Enclosing the natural occupation numbers of the pentacene radical cation

The pentacene radical cation, C₂₂H₁₄⁺, has the SMILES c1ccc2cc3cc4cc5ccccc5cc4cc3cc2c1 when neutral, whose order numbers its heavy atoms. It is held planar, with these (y, z) in Å and their images under y → −y and z → −z: C1 (0.71, 6.12), C3 (−1.41, 4.93), C4 (−0.72, 3.68), C5 (−1.41, 2.46), C6 (−0.73, 1.23), C7 (−1.41, 0). Hydrogens lie on the outer bisectors, with C–H = 1.09 Å. Ĥ is the Coulomb Hamiltonian of 19 of its 21 valence π electrons (126 electrons in all are frozen) in 12 orbitals: π₂² π₃² π₄² π₅² π₆² π₇² π₈² π₉² π₁₀² π₁₁¹ of Hartree–Fock (ROHF) in 6-31G, and the lowest 2 of the 11 virtual π combinations closest to the STO-3G space. Its rounded integrals define a finite-basis problem, not the continuum one. Energies are in mEh, with totals counted from E(ROHF) = −840.777 Eh. The spin-averaged Fock levels are π₂ −660, π₃ −616, π₄ −561, π₅ −556 (12% each on C18 and C7), π₆ −516, π₇ −486, π₈ −463, π₉ −436, π₁₀ −403, π₁₁ −265 (17% each on C18 and C7), π₁₂ −54 (15% each on C18 and C7) and π₁₃ 36. Percentages are uncertified weights of orbitals on atoms and, below, of vectors in excitations i → a of the ROHF determinant (only the largest are listed).

ψ is the lowest of 2145 ²B₁g states (in D₂h), and n₁ ≥ … ≥ n₁₂ are the eigenvalues of its spin-summed one-electron density matrix. Given sharp floors L under its energy and β under the next level, bound them from the energies E and occupations of trial states φ: configuration interaction truncated by excitation rank. Bounds are rounded outwards. Widths are taken from the printed bounds; other table entries, intermediate steps and diagnostics use unrounded values.

As an exception, sums of occupations come from their rounded bounds. The margin (±) from Weyl's inequality is rounded up.

The second ²B₁g level (80% π₈ → π₁₁), rounded down, is β = 103. A verified Cholesky factorization of Ĥ − β plus a rank-one term proves that only ψ lies below it (this step needs the whole matrix, and is not timed below). A converged Temple bound gives L ≈ −29.3711. By Eckart, the angle between φ and ψ has sin²θ ≤ (E − L)/(β − L). Half of any orbital's occupation is a probability, sin²α, and no measurement separates two states by more than their angle, so α moves by at most θ. By min–max this holds for each n_k.

CISD lies 1.0028 above L, so θ ≤ arcsin √(1.0028/132.371) ≈ 0.08715. Its n₁₁ = 0.0481 has α = 0.1556, so ψ's lies between 2 sin²(0.1556 − θ) and 2 sin²(0.1556 + θ), in [0.009, 0.116]. Its n₉ = 1.9740 has α = 1.4566, so ψ's lies between 2 sin²(1.4566 − θ) and 2 sin²(1.4566 + θ), in [1.920, 1.999]. Weyl's inequality with the trace distance gives only n₁₁ = 0.0481 ± 0.175, which does not even prove it positive. The last column divides by the uncertified true n₁₁ = 0.0529.
φ | dimension | ms to find φ | E − L | θ ≤ | true θ (uncertified) | n₉ of φ | of ψ | n₁₁ of φ | of ψ | width/n₁₁
ROHF | 1 | <0.1 | 29.4 | 0.491 | 0.24 | 2 | [1.556, 2] | 0 | [0, 0.444] | 8.4
CIS | 13 | 0.2 | 24.4 | 0.444 | 0.21 | 1.9884 | [1.506, 2] | 0.0116 | [0, 0.494] | 9.3
CISD | 153 | 1 | 1.00 | 0.0872 | 0.034 | 1.9740 | [1.920, 1.999] | 0.0481 | [0.009, 0.116] | 2.0
CISDT | 735 | 36 | 0.282 | 0.0462 | 0.015 | 1.9721 | [1.946, 1.990] | 0.0516 | [0.026, 0.085] | 1.1
CISDTQ | 1675 | 410 | 0.00412 | 0.00558 | 0.0016 | 1.9711 | [1.9683, 1.9738] | 0.0529 | [0.0493, 0.0566] | 0.14

With CISDTQ's θ ≤ 0.00558, the largest occupations are:
occupation | φ's natural orbital | in φ | α | in ψ
n₁ | 73% π₂ | 1.9991 | 1.5498 | [1.99859, 1.99953]
n₂ | 87% π₃ | 1.9981 | 1.5401 | [1.9973, 1.9988]
n₃ | 80% π₆ | 1.9968 | 1.5306 | [1.9958, 1.9977]
n₄ | 64% π₅ | 1.9966 | 1.5293 | [1.9955, 1.9975]
n₅ | 53% π₄ | 1.9924 | 1.5092 | [1.9910, 1.9938]
n₆ | 64% π₈ | 1.9880 | 1.4932 | [1.9861, 1.9897]
n₇ | 76% π₉ | 1.9845 | 1.4827 | [1.9825, 1.9865]
n₈ | 87% π₇ | 1.9799 | 1.4703 | [1.9775, 1.9821]
n₉ | 80% π₁₀ | 1.9711 | 1.4503 | [1.9683, 1.9738]
n₁₀ | 100% π₁₁ | 1.0123 | 0.7916 | [1.001, 1.024]
n₁₁ | 100% π₁₂ | 0.0529 | 0.1634 | [0.0493, 0.0566]

The weak occupations, from n₁₁ on and including those not shown, add up to [0.075, 0.088], while 19 less the others gives [0.056, 0.107]. Between 0.02 and 1.98, a common rule for choosing active orbitals, lie n₉ to n₁₂, and n₈ remains undecided. Lowering L by 0.1 would widen n₁₁ to [0.036, 0.073], by 1 to [0.011, 0.123] and by 10 to [0, 0.351].